Frustration among ten commuting Pauli strings on four qubits

Each site has a spin ½ with Pauli matrices X, Y, Z, and a string is a product of these. Using the relations among its commuting terms, find the lowest eigenvalue E₀ of
  (a) H = Y₁X₂ + 2Y₁Y₃ − 2Y₁X₄ + 3X₂Y₃ + 3X₂X₄ + Y₃X₄ + 2Y₁X₂Y₃X₄ − X₁Z₂X₃Y₄ − 3Z₁Y₂Z₃Z₄ − 2X₁Y₂Z₃Y₄
  (b) H = −Y₁Y₂ + 3Y₁Y₃ − 3Y₁Y₄ − 2Y₂Y₃ − 3Y₂Y₄ − 2Y₃Y₄ + 3Y₁Y₂Y₃Y₄ − 2X₁X₂Z₃X₄ + 3Z₁Z₂Z₃X₄ − Z₁X₂X₃X₄
  (c) H = −2X₁X₂ − X₁Y₃ − 2X₁Y₄ − 2X₂Y₃ − 2X₂Y₄ − 2Y₃Y₄ − Y₁Y₂Z₃X₄ − 2Z₁Z₂X₃Z₄ − 2X₁X₂Y₃Y₄ − 2Y₁Z₂Z₃Z₄

(a) Give each string the sign that H favours: g₁ = −Y₁X₂, g₂ = −Y₁Y₃, g₃ = Y₁X₄, g₄ = −X₂Y₃, g₅ = −X₂X₄, g₆ = −Y₃X₄, g₇ = −Y₁X₂Y₃X₄, g₈ = X₁Z₂X₃Y₄, g₉ = Z₁Y₂Z₃Z₄, g₁₀ = X₁Y₂Z₃Y₄. With the projectors uₖ = (1 − gₖ)/2,
  H = −20 + 2u₁ + 4u₂ + 4u₃ + 6u₄ + 6u₅ + 2u₆ + 4u₇ + 2u₈ + 6u₉ + 4u₁₀.

Where a product is −1, at least one factor is −1. Among the frustrated products are
  g₂g₅g₇ = (Y₁X₂Y₃X₄)(−Y₁X₂Y₃X₄) = −1, so u₂ + u₅ + u₇ ≥ 1
  g₄g₅g₆ = (Y₃X₄)(−Y₃X₄) = −1, so u₄ + u₅ + u₆ ≥ 1
With weights 4 and 2 they add up to 4u₂ + 2u₄ + 6u₅ + 2u₆ + 4u₇ ≥ 6. No coefficient exceeds H's, so E₀ ≥ −20 + 6 = −14.

The strings g₁, g₂, g₃ and g₈ are independent, so some state has g₁ = g₃ = g₈ = 1, g₂ = −1. In it
  g₄ = −g₁g₂ = 1
  g₅ = g₁g₃ = 1
  g₆ = g₂g₃ = −1
  g₇ = −g₁g₂g₃ = 1
  g₉ = −g₁g₂g₃g₈ = 1
  g₁₀ = −g₁g₂g₈ = 1
It pays for g₂ and g₆, and has energy −20 + 4 + 2 = −14. The bounds meet, so E₀ = −14.

(b) Let g₁ = Y₁Y₂, g₂ = −Y₁Y₃, g₃ = Y₁Y₄, g₄ = Y₂Y₃, g₅ = Y₂Y₄, g₆ = Y₃Y₄, g₇ = −Y₁Y₂Y₃Y₄, g₈ = X₁X₂Z₃X₄, g₉ = −Z₁Z₂Z₃X₄, g₁₀ = Z₁X₂X₃X₄. Then
  H = −23 + 2u₁ + 6u₂ + 6u₃ + 4u₄ + 6u₅ + 4u₆ + 6u₇ + 4u₈ + 6u₉ + 2u₁₀.

Among the frustrated products are
  g₁g₆g₇ = (Y₁Y₂Y₃Y₄)(−Y₁Y₂Y₃Y₄) = −1, so u₁ + u₆ + u₇ ≥ 1
  g₂g₃g₆ = (−Y₃Y₄)(Y₃Y₄) = −1, so u₂ + u₃ + u₆ ≥ 1
  g₂g₈g₁₀ = (−Z₁X₂X₃X₄)(Z₁X₂X₃X₄) = −1, so u₂ + u₈ + u₁₀ ≥ 1
  g₃g₄g₇ = (Y₁Y₂Y₃Y₄)(−Y₁Y₂Y₃Y₄) = −1, so u₃ + u₄ + u₇ ≥ 1
With weights 2, 2, 2 and 4 they add up to 2u₁ + 4u₂ + 6u₃ + 4u₄ + 4u₆ + 6u₇ + 2u₈ + 2u₁₀ ≥ 10, so E₀ ≥ −23 + 10 = −13.

The strings g₁, g₂, g₃ and g₈ are independent, so some state has g₁ = g₂ = g₃ = g₈ = 1. In it
  g₄ = −g₁g₂ = −1
  g₅ = g₁g₃ = 1
  g₆ = −g₂g₃ = −1
  g₇ = g₁g₂g₃ = 1
  g₉ = g₁g₈ = 1
  g₁₀ = −g₂g₈ = −1
It pays for g₄, g₆ and g₁₀, and has energy −23 + 4 + 4 + 2 = −13. The bounds meet, so E₀ = −13.

(c) Let g₁ = X₁X₂, g₂ = X₁Y₃, g₃ = X₁Y₄, g₄ = X₂Y₃, g₅ = X₂Y₄, g₆ = Y₃Y₄, g₇ = Y₁Y₂Z₃X₄, g₈ = Z₁Z₂X₃Z₄, g₉ = X₁X₂Y₃Y₄, g₁₀ = Y₁Z₂Z₃Z₄. Then
  H = −18 + 4u₁ + 2u₂ + 4u₃ + 4u₄ + 4u₅ + 4u₆ + 2u₇ + 4u₈ + 4u₉ + 4u₁₀.

Among the frustrated products are
  g₂g₈g₁₀ = (−Y₁Z₂Z₃Z₄)(Y₁Z₂Z₃Z₄) = −1, so u₂ + u₈ + u₁₀ ≥ 1
  g₇g₈g₉ = (−X₁X₂Y₃Y₄)(X₁X₂Y₃Y₄) = −1, so u₇ + u₈ + u₉ ≥ 1
With weights 2 and 2 they add up to 2u₂ + 2u₇ + 4u₈ + 2u₉ + 2u₁₀ ≥ 4, so E₀ ≥ −18 + 4 = −14.

The strings g₁, g₂, g₃ and g₇ are independent, so some state has g₁ = g₂ = g₃ = g₇ = 1. In it
  g₄ = g₁g₂ = 1
  g₅ = g₁g₃ = 1
  g₆ = g₂g₃ = 1
  g₈ = −g₁g₂g₃g₇ = −1
  g₉ = g₁g₂g₃ = 1
  g₁₀ = g₁g₃g₇ = 1
It pays for g₈, and has energy −18 + 4 = −14. The bounds meet, so E₀ = −14.